Glauber dynamics of the three-state Potts model on the honeycomb bilayer

Every site of the honeycomb bilayer (each site has 3 in-plane bonds and 1 interlayer bond) has a colour a, b or c. A configuration's weight has a factor 3/5 per in-plane bond with equal colours, 5/4 per interlayer bond with equal colours and 2 per a. At rate 1 each site is redrawn given the rest. Bound the generator's least nonzero decay rate Δ, for all large periodic systems whose sides are multiples of 6 cells.

All bounds and ranges are rounded outwards (lower limits down, upper ones up). The percentage width comes from the printed bounds.

Dobrushin's bound. A one-site difference between two coupled copies heals at rate 1. It spreads to a neighbour no faster than its influence, the total variation by which it changes that neighbour's law. So Δ ≥ 1 − Σ influence. Throughout, outside neighbours are treated as independent, even if shared or adjacent, which only adds cases. A site's law, as one neighbour (the partner) changes, with one row for each value of its odds, up to symmetry:
other neighbours | odds a:b:c without the partner | odds if the partner is a, b, c | influence (decimals rounded up)
in-plane bond (largest only):
in-plane aa, interlayer b | 72:125:100 | 216:625:500, 72:75:100, 72:125:60 | 0.1828
in-plane ab, interlayer a | 15:6:10 | 9:6:10, 75:18:50, 5:2:2 | 44/225
in-plane ab, interlayer c | 24:12:25 | 72:60:125, 120:36:125, 8:4:5 | 840/4369
in-plane ab, interlayer b | 24:15:20 | 72:75:100, 24:9:20, 8:5:4 | 752/4199
in-plane bc, interlayer b | 40:15:12 | 8:5:4, 40:9:12, 200:75:36 | 192/1037
in-plane bb, interlayer a | 125:18:50 | 75:18:50, 625:54:250, 125:18:30 | 0.1981
in-plane bb, interlayer c | 200:36:125 | 120:36:125, 1000:108:625, 200:36:75 | 0.2161
in-plane bb, interlayer b | 40:9:20 | 24:9:20, 200:27:100, 40:9:12 | 656/3233
interlayer bond:
in-plane aaa | 54:125:125 | 27:50:50, 216:625:500, 216:500:625 | 125/1341
in-plane aab | 18:15:25 | 9:6:10, 72:75:100, 72:60:125 | 111/1285
in-plane abc | 2:1:1 | 5:2:2, 8:5:4, 8:4:5 | 13/153
in-plane abb | 30:9:25 | 75:18:50, 24:9:20, 120:36:125 | 0.0975
in-plane bbc | 50:9:15 | 125:18:30, 40:9:12, 200:36:75 | 0.0795
in-plane bbb | 250:27:125 | 625:54:250, 200:27:100, 1000:108:625 | 0.0958
With the largest influences rounded up, 1 − (3·0.2161 + 1·0.0975) gives Δ ≥ 0.2542.

Pairs. Minus the generator is a sum H of projectors hₓ = 1 − (conditional average over site x), which commute unless adjacent, so H² ≥ H + Σ{h,h′} over bonds. Also {h,h′} ≥ −c(h + h′), with c the two sites' maximal correlation given the rest. The largest distinct values:
bond | their odds without each other | joint weights | c²
in-plane | 24:12:25, 200:36:125 | [[14400,4320,15000], [12000,1296,7500], [25000,4500,9375]] | 0.04020
in-plane | 125:18:50, 200:36:125 | [[75000,22500,78125], [18000,1944,11250], [50000,9000,18750]] | 0.04004
in-plane | 40:9:20, 200:36:125 | [[24000,7200,25000], [9000,972,5625], [20000,3600,7500]] | 0.04102
in-plane | 200:36:125, 200:36:125 | [[120000,36000,125000], [36000,3888,22500], [125000,22500,46875]] | 0.04446
interlayer | 54:125:125, 54:125:125 | [[2916,5400,5400], [5400,15625,12500], [5400,12500,15625]] | 0.00869
interlayer | 30:9:25, 30:9:25 | [[900,216,600], [216,81,180], [600,180,625]] | 0.00929
interlayer | 30:9:25, 250:27:125 | [[7500,648,3000], [1800,243,900], [5000,540,3125]] | 0.00904
interlayer | 250:27:125, 250:27:125 | [[62500,5400,25000], [5400,729,2700], [25000,2700,15625]] | 0.00879
So c ≤ 0.2109 on in-plane bonds and 0.0964 on interlayer bonds. Then 1 − (3·0.2109 + 1·0.0964) gives Δ ≥ 0.2709.

Clusters. A semidefinite program shares the products in H² among the connected sets of k sites, so that each set's Σb{h,h′} + Σah is ≥ 0 for every boundary. Then Δ ≥ 1 − Σa, summed over the sets that contain a site.
k | shapes | boundary cases | Δ ≥ (each a constant) | Δ ≥ (each a depends on the neighbours) | unknowns in the latter | seconds
2 | 2 | 226 | 0.271 | 0.367 | 84 | 0.3

Upper bound. Δ ≤ ⟨H²⟩/⟨H⟩ for any test function. Take Σεₓuₓ, with u = 1, 0, 0 on a, b, c and ε changing sign across in-plane bonds only. With dₓ = hₓuₓ, the ratio is 1 + 2Σ_bonds Re(ε*ε′)⟨dd′⟩/Σ_sites |ε|²⟨d²⟩. Each average lies between its extremes over all boundary conditions of a surrounding patch:
patch | ⟨d²⟩ | ⟨dd′⟩ in-plane | ⟨dd′⟩ interlayer | Δ ≤
8 sites (0.06 s) | 0.203 to 0.23 | 0.0325 to 0.0397 | −0.0181 to −0.0144 | 0.514
10 sites (0.2 s) | 0.207 to 0.229 | 0.033 to 0.0395 | −0.0181 to −0.0148 | 0.504
Per cell, the last is 1 + (−12·0.033 − 4·0.0148)/(4·0.229). So 0.367 ≤ Δ ≤ 0.504, a width of 27% of the upper bound.